The second electron miniband of a nonpolar ZnO/MgZnO superlattice with six layers in 10.8 nm

At zero in-plane momentum, an electron's envelope u(z) has H = −(d/dz) p (d/dz) + V, with p = (38.1/m) meV nm² for a relative mass m. These model layers repeat without end:

layer | material | d (nm) | V (meV) | m
1 | Mg0.3Zn0.7O | 0.5 | 420 | 0.3
2 | ZnO | 2.5 | 0 | 0.24
3 | Mg0.3Zn0.7O | 0.8 | 420 | 0.3
4 | ZnO | 3.5 | 0 | 0.24
5 | Mg0.3Zn0.7O | 0.5 | 420 | 0.3
6 | ZnO | 3 | 0 | 0.24

Enclose miniband 2 for all Bloch vectors, in meV.

All bounds are rounded outwards (lower ones down, upper ones up). Widths, gaps and percentages come from the printed bounds.

A free (Neumann) cut lets u jump, so it can only lower the levels. A hard (Dirichlet) one forces u = 0, and can only raise them. Neither leaves any dependence on the Bloch vector. Cutting all six interfaces leaves boxes with levels V + p(jπ/d)², from j = 0 if free and j = 1 if hard. Here p ≈ 127.0, 158.75, 127.0, 158.75, 127.0, 158.75 and pπ²/d² ≈ 5014, 250.7, 1958, 127.9, 5014, 174.1. Rounded outwards, the free levels start 0, 0, 0 and the hard ones 128, 175, 251.

Cutting through the middles of layers 1, 3 and 5 leaves three wells.

between layers | lowest free levels ≥ | lowest hard levels ≤
1 and 3 | 63.9 | 151.6
3 and 5 | 43.2, 194.9 | 88.1, 353.6
5 and 1 | 45.5, 230.3 | 122.1, 489.8

Sorted, these put miniband 2 in [45.5, 122.1] and miniband 3 above 63.9, which doesn't separate them.

Each level is certified by a count. A layer's solution with end values u and w gives ⟨H − E⟩ = a(u² + w²) − 2buw, where q = √(|E − V|/p), a = pq cot qd and b = pq/sin qd (hyperbolic if E < V). Adding these forms gives an exact Schur complement, a cyclic matrix in which neighbouring interfaces couple by −b (the last by +b if u is antiperiodic). So the levels below E number Σ ⌊qd/π⌋, over layers with E > V, plus that matrix's negative pivots (Wittrick–Williams).

By Floquet theory the bottom of miniband 2 is the second antiperiodic level. At E = 67.3, with p and q unrounded in the later columns:

layer | E − V | q | qd | a | b
1 | −352.7 | 1.6665 | 0.833 | 310.23 | 226.83
2 | 67.3 | 0.6511 | 1.628 | −5.89 | 103.53
3 | −352.7 | 1.6665 | 1.333 | 243.26 | 119.93
4 | 67.3 | 0.6511 | 2.279 | −88.50 | 136.07
5 | −352.7 | 1.6665 | 0.833 | 310.23 | 226.83
6 | 67.3 | 0.6511 | 1.953 | −41.59 | 111.42

From the interface before layer 1, the diagonal is 268.64, 304.34, 237.37, 154.76, 221.73, 268.64 and the corner entry 111.42. These rounded entries have pivots 269, 113, 142, 53.7, −123, 7.9, of the same signs as the exact ones, so the count is 0 + 1 = 1 and the bottom is above 67.3.

The top of miniband 2 is the second periodic level. At E = 81.8:

layer | E − V | q | qd | a | b
1 | −338.2 | 1.6319 | 0.816 | 308.01 | 227.86
2 | 81.8 | 0.7178 | 1.795 | −25.93 | 116.87
3 | −338.2 | 1.6319 | 1.305 | 240.11 | 121.25
4 | 81.8 | 0.7178 | 2.512 | −156.56 | 193.64
5 | −338.2 | 1.6319 | 0.816 | 308.01 | 227.86
6 | 81.8 | 0.7178 | 2.153 | −75.10 | 136.47

From the interface before layer 1, the diagonal is 232.91, 282.08, 214.18, 83.55, 151.45, 232.91 and the corner entry −136.47. These rounded entries have pivots 233, 59.2, −16.7, 964, 113, −5.9, of the same signs as the exact ones, so the count is 0 + 2 = 2 and the top is below 81.8.

Bisecting on the same count gives the levels for each choice of cut:

cut at | bottom ≥ | top ≤ | excess over the last row's width | time
every interface | 0 | 175 | 1116% | –
every barrier | 45.5 | 122.1 | 432% | 0.3 s
middle of layer 1 only | 67.3 | 100.2 | 129% | 85 ms on average
middle of layer 2 only | 66.4 | 85.9 | 36% | –
middle of layer 3 only | 67.17 | 82.49 | 6.5% | –
middle of layer 4 only | 58.7 | 107.5 | 239% | –
middle of layer 5 only | 54.0 | 81.9 | 94% | –
middle of layer 6 only | 58.9 | 97.2 | 166% | –
no cut | 67.38 | 81.77 | – | 82 ms

The free cut in layer 5 loses about 13 at the bottom. Adding γu² just after it and subtracting γu² just before it changes nothing in the uncut crystal, but makes the bound 67.07 at γ = 490, 67.38 at γ = 990 and 67.29 at γ = 2000 meV nm. These γ are chosen from the uncut crystal's edge state, as about half, once and twice its p(du/dz)/u ≈ 989 there.

With no cut, the bottom is also at most 67.39 and the top at least 81.76, so the width lies in [14.37, 14.39]. Miniband 1 ends in [52.70, 52.71], so the gap below lies in [14.67, 14.69]. Miniband 3 starts in [107.47, 107.48], so the gap above lies in [25.70, 25.72].